H₄³⁺ as an irregular planar cluster, lowest π state: a lower bound from the local energy, built term by term

An electron moves around these fixed nuclei, with positions (x, y, z) in bohr:
  1: charge 1 at (1.1, 3.9, 0)
  2: charge 1 at (−7, 0.7, 0)
  3: charge 1 at (−0.1, −4.6, 0)
  4: charge 1 at (6, 0, 0)
E is the lowest level that is odd in z. In atomic units, without the constant repulsion between the nuclei, H = −∇²/2 + V, where V is the sum over the nuclei of −(charge)/(distance from the nucleus). The lowest such state is χ = z times a positive function, as it has no nodes beyond those that its symmetry forces. Since ∇²χ = 0, ∇²(χf) = χΔf, where Δf = ∇²f + 2∇χ·∇f/χ.
A variational calculation with many Gaussians gives E ≈ −0.5242 (computed). The task is to prove a lower bound without a basis set.

Terms that are alike share a coefficient, and are written as sums:
  Σ is over all the nuclei
  Σ_A is over nucleus 1
  Σ_B is over nucleus 2
  Σ_C is over nucleus 3
  Σ_D is over nucleus 4
  Σ_K is over the pair (1, 4), 6.3 apart
  Σ_M is over the pair (1, 3), 8.6 apart
  Σ_N is over the pair (1, 2), 8.7 apart
  Σ_O is over the pair (2, 3), 8.7 apart
  Σ_U is over the triple (1, 2, 3)
Inside a sum, a, b and d are the electron's distances from the first, second and third nucleus. So |∇a| = 1 and Δa = 4/a, and c = ∇a·∇b is the cosine of the angle between the directions to the two nuclei. Also r² = x² + y² + z².

The local energy of φ = χ exp(−S) is
  W = Hφ/φ = V + ΔS/2 − |∇S|²/2.
For any state ψ of this symmetry, integration by parts gives ⟨ψ|H − W|ψ⟩ = ∫|∇ψ − ψ∇φ/φ|²/2 ≥ 0, so E ≥ inf W (Barta's inequality). Here S must be finite inside the region. It may have cusps, but no kink across a surface, which would add a delta function to W. W is concave in the coefficients of S, so optimizing them is a convex problem with one constraint for each configuration, and only a few constraints are active. Adding a multiple of f to S changes W at the rate Δf/2 − ∇S·∇f. It can raise the best bound by at most its coefficient times the sum of these rates, weighted by the active constraints' Lagrange multipliers. Limits are for ε → 0⁺. Where W diverges, the constraint is that its leading coefficient is not negative, and the rates are those of that coefficient. The rates use the printed coefficients. Multipliers and optimized values are only computed. The multipliers add up to 1, apart from those where W diverges, and negligible ones are left out. “Proved” means that W ≥ the bound was verified for all configurations by interval arithmetic on boxes, with 1/r as a coordinate far away, and with each pole bounded through its coefficient. Proved bounds are rounded down, and the gaps and their percentages come from the bounds and E as printed.

Start with S = α Σ_A(a) + β Σ_B(a) + γ Σ_C(a) + δ Σ_D(a), a product of orbitals on all the nuclei. W's poles at the nuclei must not be negative, so α ≥ 1/2, β ≥ 1/2, γ ≥ 1/2 and δ ≥ 1/2. But far away all the ∇a are parallel, so |∇S|² tends to at least 4, and the best bound is only −2. S needs each cusp only near its own nucleus.

Each new term comes from a scan of simple ones, with additive constants sized from the variational calculation. Every candidate in turn is added, with all the coefficients roughly optimized, and one is picked by how close its bound comes to the computed E, with a penalty for a long formula. The other candidates shown are sampled afterwards, favouring those that gain, but leaving out any that beat it or nearly tie. Pairs of the candidates shown are tried too, though some may be skipped. A pair is kept only if it looks clearly better than those tried that include the term picked and have no tiny coefficient. The search also tries dropping a term that it added earlier, or changing any additive constant in it. These tries are reported only when they are adopted.

Round 1. About 320 candidates are tried for a term ηf, including these:
  f = ln(Σ(exp(−0.25a))), for which, with m for the sum, ∇m = Σ((−0.25 exp(−0.25a))∇a), Δm = Σ((0.0625 − 1/a) exp(−0.25a)) and Δf = Δm/m − |∇m|²/m².
  f = 1/(50 + r²), Δf = 8r²/(50 + r²)³ − 10/(50 + r²)².
  f = Σ_O((a − b)⁴), Δf = Σ_O(16(a − b)³/a − 16(a − b)³/b + 24(1 − c)(a − b)²).
  f = (x³ − 3xy²)/(50 + r²)³, Δf = −66x³/(50 + r²)⁴ + 198xy²/(50 + r²)⁴ + 48r²x³/(50 + r²)⁵ − 144r²xy²/(50 + r²)⁵.
With all the coefficients optimized again:
  f | best η | bound
  ln(Σ(exp(−0.25a))) | −2.7 | −0.539
  1/(50 + r²) | no gain (meaning under about 1% of what is left to gain)
  Σ_O((a − b)⁴) | −0.00013 | −1.232
  (x³ − 3xy²)/(50 + r²)³ | no gain
Keep ln(Σ(exp(−0.25a))), so that S = α Σ_A(a) + β Σ_B(a) + γ Σ_C(a) + δ Σ_D(a) + η ln(Σ(exp(−0.25a))).
With η = −2.74, δ = 0.03, γ = 0.03, β = 0.01 and α = 0.066, E ≥ −0.5401 is proved, which leaves a gap of 0.016 to the computed E.
At the optimum, the active constraints are:
  (1) (1.1, 2.2, 3.3), 3.7 from nucleus 1: multiplier 0.87
  (2) (−0.8, −6.3, 0), 1.8 from nucleus 3: multiplier 0.07
  (3) (7.3, −0.4, 0), 1.4 from nucleus 4: multiplier 0.06

Round 2. About 310 candidates are tried for a term ζf, including these:
  f = √(50 + r²), Δf = 5/√(50 + r²) − r²/((50 + r²)√(50 + r²)).
  f = x²y²/(5 + r²)², Δf = 2x²/(5 + r²)² + 2y²/(5 + r²)² − 52x²y²/(5 + r²)³ + 24r²x²y²/(5 + r²)⁴.
  f = Σ_M(ln(10 + ab)), Δf = Σ_M(4a/(b(10 + ab)) + 4b/(a(10 + ab)) + 2c/(10 + ab) − a²/(10 + ab)² − b²/(10 + ab)² − 2abc/(10 + ab)²).
  f = Σ_K(a/(3 + b)), Δf = Σ_K(4/(a(3 + b)) − 4a/(b(3 + b)²) − 2c/(3 + b)² + 2a/(3 + b)³).
  f = Σ_M(ln(5 + ab)), Δf = Σ_M(4a/(b(5 + ab)) + 4b/(a(5 + ab)) + 2c/(5 + ab) − a²/(5 + ab)² − b²/(5 + ab)² − 2abc/(5 + ab)²).
  f = Σ_N(ln(10 + (a − b)²)), Δf = Σ_N(8(a − b)/(a(10 + (a − b)²)) − 8(a − b)/(b(10 + (a − b)²)) + 4(1 − c)/(10 + (a − b)²) + 8(a − b)²(c − 1)/(10 + (a − b)²)²).
  f = Σ_O(1/(50 + ab)), Δf = Σ_O(−4a/(b(50 + ab)²) − 4b/(a(50 + ab)²) − 2c/(50 + ab)² + 2a²/(50 + ab)³ + 2b²/(50 + ab)³ + 4abc/(50 + ab)³).
With all the coefficients optimized again:
  f | rates at (1), (2), (3) | weighted sum | best ζ | bound
  √(50 + r²) | 0.066, −0.26, −0.33 | 0.019 | 0.38 | −0.5332
  x²y²/(5 + r²)² | 0.0078, 0.010, 0.013 | 0.0083 | 0.21 | −0.5385
  Σ_M(ln(10 + ab)) | −0.0096, 0.026, −0.097 | −0.012 | −0.060 | −0.5389
  Σ_K(a/(3 + b)) | 0.0098, −0.015, −0.34 | −0.013 | −0.17 | −0.5382
  Σ_M(ln(5 + ab)) | −0.015, 0.010, −0.11 | −0.019 | −0.024 | −0.5392
  Σ_N(ln(10 + (a − b)²)) | −0.025, −0.016, −0.042 | −0.025 | −0.069 | −0.5383
  Σ_O(1/(50 + ab)) | 0.000060, −0.00035, 0.00040 | 0.000052 | 15 | −0.5391
Keep √(50 + r²), so that S = α Σ_A(a) + β Σ_B(a) + γ Σ_C(a) + δ Σ_D(a) + η ln(Σ(exp(−0.25a))) + ζ√(50 + r²).
With ζ = 0.4, η = −3.35, δ = −0.09, γ = −0.08, β = −0.117 and α = −0.041, E ≥ −0.5334 is proved, which leaves a gap of 0.0092.
At the optimum, the active constraints are:
  (1) (1.2, 4.2, 3.5), 3.5 from nucleus 1: multiplier 0.49
  (2) (2.7, 0.2, 1.3), 3.6 from nucleus 4: multiplier 0.35
  (3) (−2, −6.4, 0), 2.6 from nucleus 3: multiplier 0.16

Round 3. About 310 candidates are tried for a term κf, including these:
  f = Σ_U(ln(a² + b² + d²)).
  f = Σ_B(a²/(10 + a)), Δf = Σ_B(10/(10 + a) − 8a/(10 + a)² + 2a²/(10 + a)³).
  f = Σ_B(√(50 + a²)), Δf = Σ_B(5/√(50 + a²) − a²/((50 + a²)√(50 + a²))).
  f = xy/√(50 + r²), Δf = 3r²xy/((50 + r²)²√(50 + r²)) − 9xy/((50 + r²)√(50 + r²)).
  f = Σ_K(a/(a + b)), Δf = Σ_K(4/(a(a + b)) − 2(3 + c)/(a + b)² − 4a/(b(a + b)²) + 4a(1 + c)/(a + b)³).
  f = ln(Σ_A(exp(−0.25a)) + 0.5 Σ_B(exp(−0.25a)) + Σ_C(exp(−0.25a)) + Σ_D(exp(−0.25a))).
The rates are left out, because not all their weighted sums are reliable.
With all the coefficients optimized again:
  f | best κ | bound
  Σ_U(ln(a² + b² + d²)) | −0.11 | −0.5327
  Σ_B(a²/(10 + a)) | 0.067 | −0.5324
  Σ_B(√(50 + a²)) | 0.061 | −0.5324
  xy/√(50 + r²) | −0.0078 | −0.5329
  Σ_K(a/(a + b)) | −0.27 | −0.5323
  ln(Σ_A(exp(−0.25a)) + 0.5 Σ_B(exp(−0.25a)) + Σ_C(exp(−0.25a)) + Σ_D(exp(−0.25a))) | −2.2 | −0.5303
Keep ln(Σ_A(exp(−0.25a)) + 0.5 Σ_B(exp(−0.25a)) + Σ_C(exp(−0.25a)) + Σ_D(exp(−0.25a))), so that S = α Σ_A(a) + β Σ_B(a) + γ Σ_C(a) + δ Σ_D(a) + η ln(Σ(exp(−0.25a))) + ζ√(50 + r²) + κ ln(Σ_A(exp(−0.25a)) + 0.5 Σ_B(exp(−0.25a)) + Σ_C(exp(−0.25a)) + Σ_D(exp(−0.25a))).
With κ = −2.3, ζ = 0.4, η = −1.02, δ = −0.065, γ = −0.107, β = −0.073 and α = −0.069, E ≥ −0.5304 is proved, which leaves a gap of 0.0062.
At the optimum, the active constraints are:
  (1) (1.5, 3.8, 4.1), 4.1 from nucleus 1: multiplier 0.521
  (2) (2.2, 0.4, 0), 3.7 from nucleus 1: multiplier 0.34
  (3) (−0.4, −7.2, 0), 2.6 from nucleus 3: multiplier 0.1
  (4) (−8, 0.4, 0), 1.0 from nucleus 2: multiplier 0.03
  (5) (3.1, 5.7, 0), 2.7 from nucleus 1: multiplier 0.009

Round 4. About 300 candidates are tried for a term νf, including these:
  f = Σ_N(ln(a + b)), Δf = Σ_N(4/(a(a + b)) + 4/(b(a + b)) − 2(1 + c)/(a + b)²).
  f = Σ_M(b/(3 + a)), Δf = Σ_M(4/(b(3 + a)) − 4b/(a(3 + a)²) − 2c/(3 + a)² + 2b/(3 + a)³).
  f = Σ_U(ln(a + b + d)).
  f = ln(0.5 Σ_A(exp(−0.5a)) + Σ_B(exp(−0.5a)) + Σ_C(exp(−0.5a)) + Σ_D(exp(−0.5a))).
  f = ln(0.5 Σ_A(exp(−0.4a)) + Σ_B(exp(−0.4a)) + Σ_C(exp(−0.4a)) + Σ_D(exp(−0.4a))).
The rates are left out, because not all their weighted sums are reliable.
With all the coefficients optimized again:
  f | best ν | bound
  Σ_N(ln(a + b)) | −0.074 | −0.5302
  Σ_M(b/(3 + a)) | 0.040 | −0.5298
  Σ_U(ln(a + b + d)) | no gain
  ln(0.5 Σ_A(exp(−0.5a)) + Σ_B(exp(−0.5a)) + Σ_C(exp(−0.5a)) + Σ_D(exp(−0.5a))) | 0.19 | −0.5287
  ln(0.5 Σ_A(exp(−0.4a)) + Σ_B(exp(−0.4a)) + Σ_C(exp(−0.4a)) + Σ_D(exp(−0.4a))) | 0.39 | −0.5283
Keep ln(0.5 Σ_A(exp(−0.4a)) + Σ_B(exp(−0.4a)) + Σ_C(exp(−0.4a)) + Σ_D(exp(−0.4a))), so that S = α Σ_A(a) + β Σ_B(a) + γ Σ_C(a) + δ Σ_D(a) + η ln(Σ(exp(−0.25a))) + ζ√(50 + r²) + κ ln(Σ_A(exp(−0.25a)) + 0.5 Σ_B(exp(−0.25a)) + Σ_C(exp(−0.25a)) + Σ_D(exp(−0.25a))) + ν ln(0.5 Σ_A(exp(−0.4a)) + Σ_B(exp(−0.4a)) + Σ_C(exp(−0.4a)) + Σ_D(exp(−0.4a))).
With ν = 0.4, κ = −2.8, ζ = 0.4, η = −1.4, δ = −0.063, γ = −0.1275, β = −0.073 and α = −0.111, E ≥ −0.5285 is proved, which leaves a gap of 0.0043.
At the optimum, the active constraints are:
  (1) (1.1, 5.1, 3.2), 3.4 from nucleus 1: multiplier 0.322
  (2) (2.2, 0.2, 0), 3.8 from nucleus 4: multiplier 0.27
  (3) (4.5, 0.3, 3.9), 4.2 from nucleus 4: multiplier 0.25
  (4) (−0.2, −6.9, 0), 2.3 from nucleus 3: multiplier 0.09
  (5) (−3.2, 0.6, 0), 3.8 from nucleus 2: multiplier 0.06
  (6) (−8.4, −0.2, 0), 1.7 from nucleus 2: multiplier 0.008

Round 5. About 300 candidates are tried for a term τf, including these:
  f = Σ_C(√(50 + a²)), Δf = Σ_C(5/√(50 + a²) − a²/((50 + a²)√(50 + a²))).
  f = x²/(10 + r²)², Δf = 2/(10 + r²)² − 36x²/(10 + r²)³ + 24r²x²/(10 + r²)⁴.
  f = x²/(5 + r²), Δf = 2/(5 + r²) − 18x²/(5 + r²)² + 8r²x²/(5 + r²)³.
  f = x²/(50 + r²)², Δf = 2/(50 + r²)² − 36x²/(50 + r²)³ + 24r²x²/(50 + r²)⁴.
  f = Σ_N(a/(3 + b)), Δf = Σ_N(4/(a(3 + b)) − 4a/(b(3 + b)²) − 2c/(3 + b)² + 2a/(3 + b)³).
With all the coefficients optimized again:
  f | rates at (1), (2), (3), (4), (5), (6) | weighted sum | best τ | bound
  Σ_C(√(50 + a²)) | −0.30, 0.33, −0.070, 0.087, 0.15, −0.24 | −0.010 | no gain
  x²/(10 + r²)² | 0.00056, −0.016, 0.00054, 0.00029, −0.011, 0.00061 | −0.0046 | −0.32 | −0.52731
  x²/(5 + r²) | 0.027, −0.24, −0.0042, 0.019, −0.24, −0.061 | −0.070 | −0.020 | −0.52735
  x²/(50 + r²)² | 0.00015, −0.00013, −0.000091, 0.00010, −0.00078, −0.00022 | −0.000049 | −8.3 | −0.52812
  Σ_N(a/(3 + b)) | −0.0061, 0.028, −0.0064, −0.024, −0.037, −0.28 | −0.0026 | no gain
Keep x²/(10 + r²)², so that S = α Σ_A(a) + β Σ_B(a) + γ Σ_C(a) + δ Σ_D(a) + η ln(Σ(exp(−0.25a))) + ζ√(50 + r²) + κ ln(Σ_A(exp(−0.25a)) + 0.5 Σ_B(exp(−0.25a)) + Σ_C(exp(−0.25a)) + Σ_D(exp(−0.25a))) + ν ln(0.5 Σ_A(exp(−0.4a)) + Σ_B(exp(−0.4a)) + Σ_C(exp(−0.4a)) + Σ_D(exp(−0.4a))) + τx²/(10 + r²)².
With τ = −0.3, ν = 0.37, κ = −2.8, ζ = 0.48, η = −1.45, δ = −0.083, γ = −0.153, β = −0.095 and α = −0.134, E ≥ −0.5275 is proved, which leaves a gap of 0.0033.

In all, S = −0.134 Σ_A(a) − 0.095 Σ_B(a) − 0.153 Σ_C(a) − 0.083 Σ_D(a) − 1.45 ln(Σ(exp(−0.25a))) + 0.48√(50 + r²) − 2.8 ln(Σ_A(exp(−0.25a)) + 0.5 Σ_B(exp(−0.25a)) + Σ_C(exp(−0.25a)) + Σ_D(exp(−0.25a))) + 0.37 ln(0.5 Σ_A(exp(−0.4a)) + Σ_B(exp(−0.4a)) + Σ_C(exp(−0.4a)) + Σ_D(exp(−0.4a))) − 0.3x²/(10 + r²)²
gives E ≥ −0.5275. The gap is 0.63% of the binding energy, −E.